Classical Heisenberg spins on the lattice of corner-sharing octahedra, with J₁, J₂, J₂′ and J₃

The infinite lattice of corner-sharing octahedra consists of the integer points (x, y, z) with exactly one odd coordinate, with metric R² = x² + y² + z². Each site has a classical unit vector S in three dimensions, and H = Σ J Sᵢ·Sⱼ, counting each pair once, with couplings labelled by symmetry class.

class | R² | example | pairs per site
1 | 2 | (1,0,0) to (0,1,0) | 4
2 | 4 | (0,1,0) to (2,1,0), ends share 2 class-1 neighbours | 2
2′ | 4 | (−1,0,0) to (1,0,0), ends share 4 class-1 neighbours | 1
3 | 6 | (2,1,0) to (0,0,1) | 8

Bound the ground-state energy per site, E₀, for (J₁, J₂, J₂′, J₃) = (−12, −6, −1, 1), (−3, 1, 1, 1), (4, −1, 1, 2) and (−8, −6, 7, 3).

Decimal bounds are rounded outwards (lower ones down, upper ones up). Gaps come from the printed bounds.

The Luttinger–Tisza method relaxes |S| = 1 on every site to ⟨|S|²⟩ = 1 on average. The energy is then a quadratic form in Fourier modes, so E₀ ≥ min λ(k), where λ is the lowest eigenvalue of Λ = ½ Σ J e^(ik·r), summed over the separations r from one sublattice to another. Here k·r = ux + vy + wz, and the sublattices are those of (0,0,1), (0,1,0) and (1,0,0). The nonzero upper entries are
Λ₁₁ = J₂(cos 2u + cos 2v) + J₂′ cos 2w
Λ₁₂ = 2J₁ cos v cos w + 4J₃ cos 2u cos v cos w
Λ₁₃ = 2J₁ cos u cos w + 4J₃ cos u cos 2v cos w
Λ₂₂ = J₂(cos 2u + cos 2w) + J₂′ cos 2v
Λ₂₃ = 2J₁ cos u cos v + 4J₃ cos u cos v cos 2w
Λ₃₃ = J₂(cos 2v + cos 2w) + J₂′ cos 2u

Symmetric points of the zone, with some exact eigenvalues, are:
k₁ = (0°, 0°, 0°): 2J₂ + J₂′ − 2J₁ − 4J₃ (×2), 4J₁ + 2J₂ + J₂′ + 8J₃
k₂ = (90°, 0°, 0°): 2J₁ + J₂′ − 4J₃, 2J₂ − J₂′, J₂′ + 4J₃ − 2J₁
k₃ = (90°, 90°, 0°): −J₂′ (×2), J₂′ − 2J₂
k₄ = (90°, 90°, 90°): −2J₂ − J₂′ (×3)

For (−12, −6, −1, 1), in terms of each class's mean C = ⟨Sᵢ·Sⱼ⟩, the energy per site is E = −48C₁ − 12C₂ − C₂′ + 8C₃ ≥ −69. A squared sum of the spins a, b, c, … of a cluster is never negative, and averaging it over the cluster's symmetry images constrains these means. Brackets give the classes of its pairs. Elaborate squares can do better than simple ones, but are listed only where they match the best bound from λ.
On the right triangle a (1,0,0), b (0,1,0), c (2,1,0) [ab, ac in class 1; bc in 2], ⟨|b + c − 2a|²⟩ = 6 − 8C₁ + 2C₂, so L₁ = 3 − 4C₁ + C₂ ≥ 0.
On the right triangle a (0,1,0), b (2,1,0), c (0,0,1) [ac in 1; ab in 2; bc in 3], ⟨|2a − b − c|²⟩ = 6 − 4C₁ − 4C₂ + 2C₃, so L₂ = 3 − 2C₁ − 2C₂ + C₃ ≥ 0. So E + 53 = 4L₁ + 8L₂ + 16(1 − C₁) + (1 − C₂′) ≥ 0.
In floating point, λ = −53, −29, 1, 13 at the symmetric points. The least found is −53, at k₁.
Collinear spins at azimuth k·r + φ on the site at r (one φ for each sublattice), with k = (0°, 0°, 0°), φ = (0°, 0°, 0°), all at polar angle 90° (as whenever none is given), have C = (1, 1, 1, 1) and E = −53. So E₀ = −53. Relative to the size of the upper bound, the gaps were 30% (bonds) and 0 (squares).

For (−3, 1, 1, 1), E = −12C₁ + 2C₂ + C₂′ + 8C₃ ≥ −23.
On (1,2,0), (0,0,1), (2,1,2) [all pairs in class 3], ⟨|a + b + c|²⟩ = 3 + 6C₃, so L₃ = 1 + 2C₃ ≥ 0.
On the square a (1,0,0), b (0,1,0), c (2,1,0), d (1,2,0) [ab, ac, bd, cd in 1; ad, bc in 2], ⟨|a − b − c + d|²⟩ = 4 − 8C₁ + 4C₂, so L₄ = 1 − 2C₁ + C₂ ≥ 0.
On the tetrahedron a (0,−1,0), b (1,0,0), c (0,1,0), d (2,0,1) [ab, bc, bd in 1; ac in 2′; ad, cd in 3], ⟨|a − 2b + c + 2d|²⟩ = 10 − 16C₁ + 2C₂′ + 8C₃, so L₅ = 5 − 8C₁ + C₂′ + 4C₃ ≥ 0. So E + 9 = 2L₃ + 2L₄ + L₅ ≥ 0.
Here λ = −1, −9, −1, −3 at the symmetric points. The least found is −9, at k₂.
Coplanar spins with k = (48.6°, 48.6°, −48.6°), φ = (0°, 0°, 0°) have C = (0.43733, −0.12533, −0.12533, −0.05481) and E ≤ −6.0624. Noncoplanar spins, optimized in the 24-site cell with periods (4,0,0), (0,4,0), (0,0,4) (directions not listed), have C = (1/2, 0, 1, −1/2) and E = −9. So E₀ = −9. The gaps were 156% (bonds) and 0 (squares). The lower bound used only ⟨|S|²⟩ = 1, so it holds for every mode. The uniform mode has eigenvalue −1, so at magnetization M, E ≥ −9 + 8M², and a field h ≥ 16, which adds −hM, saturates the spins.

For (4, −1, 1, 2), E = 16C₁ − 2C₂ + C₂′ + 16C₃ ≥ −35.
On the tetrahedron a (−1,0,0), b (1,0,0), c (0,1,0), d (0,0,1) [ac, ad, bc, bd, cd in 1; ab in 2′], ⟨|a + b + 2c + 2d|²⟩ = 10 + 24C₁ + 2C₂′, so L₆ = 5 + 12C₁ + C₂′ ≥ 0. So E + 17 = 8L₃ + (4/3)L₆ + 2(1 − C₂) + (1/3)(1 − C₂′) ≥ 0.
Here λ = −17, −3, −1, 1 at the symmetric points. The least found is −17, at k₁.
Coplanar spins with k = (0°, 0°, 0°), φ = (0°, −120°, 120°) have C = (−1/2, 1, 1, −1/2) and E = −17. So E₀ = −17. The gaps were 106% (bonds) and 0 (squares).

For (−8, −6, 7, 3), E = −32C₁ − 12C₂ + 7C₂′ + 24C₃ ≥ −75.
On a (2,0,−1), b (0,−1,0), c (1,0,0), d (0,1,0), e (2,0,1) [ac, bc, cd, ce in 1; ae, bd in 2′; ab, ad, be, de in 3], ⟨|a + b − 2c + d + e|²⟩ = 8 − 16C₁ + 4C₂′ + 8C₃, so L₇ = 2 − 4C₁ + C₂′ + 2C₃ ≥ 0.
On the square a (0,−1,0), b (−1,0,0), c (1,0,0), d (0,1,0) [ab, ac, bd, cd in 1; ad, bc in 2′], ⟨|b + c − a − d|²⟩ = 4 − 8C₁ + 4C₂′, so L₈ = 1 − 2C₁ + C₂′ ≥ 0.
On a (0,0,−1), b (1,0,0), c (0,1,0), d (2,1,0), e (1,2,0), f (0,0,1) [ab, ac, bc, bd, bf, ce, cf, de in 1; be, cd in 2; af in 2′; ad, ae, df, ef in 3], ⟨|a − b − c + d + e + f|²⟩ = 6 − 8C₁ − 4C₂ + 2C₂′ + 8C₃, so L₉ = 3 − 4C₁ − 2C₂ + C₂′ + 4C₃ ≥ 0.
On the rectangle a (0,1,0), b (2,1,0), c (0,0,1), d (2,0,1) [ac, bd in 1; ab, cd in 2; ad, bc in 3], ⟨|b + c − a − d|²⟩ = 4 − 4C₁ − 4C₂ + 4C₃, so L₁₀ = 1 − C₁ − C₂ + C₃ ≥ 0. So E + 22 = 3L₇ + L₈ + 3L₉ + 6L₁₀ ≥ 0.
Here λ = −13, −21, −7, 5 at the symmetric points. The least found is −21.0364, at k = (81.7°, 0°, 0°). A grid of N steps along each reciprocal period misses at most B(2π/N)²/8, where B sums bounds on Λ's second derivatives in those phases. With B = 75, the grids N = 8, 64, 8192 (refined only where needed, in interval arithmetic) have the least λ = −21, −21.0363, −21.03637, and so prove E₀ ≥ −26.8, −21.127, −21.0364, in 1 s. The eigenvector there would need |S|² = (1.335, 1.335, 0.330) on the sublattices.
Coplanar spins with k = (77.8°, 0°, 0°), φ = (0°, 0°, 0°) have C = (0.4742, 0.3631, 0.3631, −0.1627) and E ≤ −20.8947. Noncoplanar spins, optimized for (−3, 1, 1, 1) in the 24-site cell with periods (4,0,0), (0,4,0), (0,0,4) (directions not listed), have C = (1/2, 0, 1, −1/2) and E = −21. So −21.0364 ≤ E₀ ≤ −21. The gaps were 257% (bonds), 4.8% (squares) and 0.17% (Luttinger–Tisza).